First hole band in a continuum model of MoTe₂/WSe₂ at 2°

Take a moiré period of 4.5 nm and a mass of 0.6 mₑ, rounded so that a wave p = (h, j), in reciprocal vectors 60° apart, costs 165|p|² = 165(h² + hj + j²) meV. Summing over g = (1, 0), (−1, 1), (0, −1), and with illustrative couplings, one valley's holes see −42 Σ cos(g·r + 15°). K is (1/3, 1/3). With bands E₁(k) ≤ E₂(k) ≤ …, bound the first one's width W and the gap Δ = min E₂ − max E₁.

Bounds not marked as approximate are rounded outwards (lower ones down, upper ones up), scaled squared distances up and margins down. Percentages and bounds on W and Δ come from the printed numbers.

The potential is at least −121.8, so H ≥ 165|p|² − 121.8. Using that on the waves beyond a cutoff, in the Schur complement, gives a lower matrix to set against Ritz's. At Γ and ±K, combine each wave with its turns by 120°, which takes (1, 0) to (−1, 1), and by 240°, weighted by 1, ωᵐ and ω²ᵐ, with ω = exp(2πi/3). H conserves this rotation index m, and the waves with |p|² ≤ 1/3 give these small matrices:

k | m | diagonal entry | lowest level ≤ | with more waves
Γ | 0 | 0 | 0 | [−18.3, −18.2]
Γ | 1 | – | – | [139.4, 139.5]
Γ | 2 | – | – | [139.4, 139.5]
K | 0 | 55 − 42 cos 15° ≈ 14.43 | 14.5 | [3.4, 3.5]
K | 1 | 55 − 42 cos 135° ≈ 84.70 | 84.7 | [75.3, 75.4]
K | 2 | 55 − 42 cos 255° ≈ 65.87 | 65.9 | [61.8, 61.9]

Time reversal gives −K the levels of K, with m = 1 and 2 exchanged. In the whole zone |k| ≤ 1/√3, and one lower matrix serves for all levels below 136 if the omitted waves lie higher:

waves | omitted waves at least | upper − lower for E₁ and E₂ at the corners
13 | 165(√4 − 1/√3)² − 121.8 ≈ 212 | up to about 7.8
19 | 165(√7 − 1/√3)² − 121.8 ≈ 584 | up to about 0.061
37 | 165(√12 − 1/√3)² − 121.8 ≈ 1253 | up to about 6.6×10⁻⁵

The symmetry k → −k, the rotations and a mirror with complex conjugation leave 1/12 of the zone, a triangle with corners Γ = (0, 0), M = (1/2, 0) and K = (1/3, 1/3). Cut it into cells, and let μ ≤ E₁ be the lower matrix's least eigenvalue. For any point c, μ − 165|k − c|² is concave in k, so its least value at the corners bounds the whole cell. With rounded entries, four triangles give E₁ ≥ −18.6:

corners | μ there | c | 165 × squared distance to c | least difference
Γ, (1/4, 0), (1/12, 1/12) | −18.3, −10.9, −15.7 | (0.04, 0) | 0.3, 7.3, 2.1 | −18.6
(1/12, 1/12), (1/4, 0), (1/6, 1/6) | −15.7, −10.9, −8.7 | (1/12, 1/12) | 0, 3.5, 3.5 | −15.7
(1/6, 1/6), M, K | −8.7, 0.3, 3.4 | (0.22, 0.14) | 0.4, 9.8, 12.0 | −9.5
(1/4, 0), M, (1/6, 1/6) | −10.9, 0.3, −8.7 | (0.24, 0.03) | 0.2, 10.1, 2.4 | −11.1

From above, freeze each cell's lowest state at its centre. Its energy is convex in k, so the corners prove E₁ ≤ 10.5, as the worst cell keeps the better bound that the same test gave on a larger cell, from which it was cut:

corners | frozen state's energy there | bound kept from a larger cell
Γ, (1/4, 0), (1/6, 1/6) | −16.7, −10.3, −7.5 | –
(1/6, 1/6), (1/3, 1/12), K | −5.2, −2.1, 12.5 | 10.5 on (1/6, 1/6), M, K
(1/4, 0), M, (1/6, 1/6) | −9.6, 8.5, −7.1 | –
(1/3, 1/12), M, K | −0.2, 2.6, 9.3 | –

E₂ is bounded from below like E₁, after adding to the lower matrix a large multiple of the projector on the centre's lowest state, which has rank one. Conversely, E₁ ≤ −18.23662 at Γ, E₁ ≥ 3.40481 at K and E₂ ≤ 54.60175 at M, so Δ ≤ 51.19694 and W ≥ 21.64143. The slack is the distance to that, as a share of it. Now bisect the worst cell repeatedly, each half keeping its parent's bound if that is better. Here the corner values and distances aren't rounded.

triangles, at most | min E₁ ≥ | max E₁ ≤ | min E₂ ≥ | W ≤ | slack | time
4 | −18.5 | 10.5 | 49.3 | 29.0 | 34% | 79 ms
16 | −18.24 | 3.74 | 54.54 | 21.98 | 1.6% | 0.3 s
64 | −18.23666 | 3.40488 | 54.60170 | 21.64154 | 0.00051% | 1.2 s

So 21.64143 ≤ W ≤ 21.64154 and 51.19682 ≤ Δ ≤ 51.19694 meV. The band is isolated, with Δ/W ≥ 2.3, and has m = 0, 0 and 0 at Γ, K and −K.

As the amplitude varies from its 42 meV, these are the lowest state's m and the least margin by which it lies below the next:

amplitude | Γ | K | −K
2 | 0, by 163 | 0, by 2.4 | 0, by 2.4
6 | 0, by 159 | 0, by 7.5 | 0, by 7.5
20 | 0, by 151 | 0, by 26 | 0, by 26
60 | 0, by 163 | 0, by 85 | 0, by 85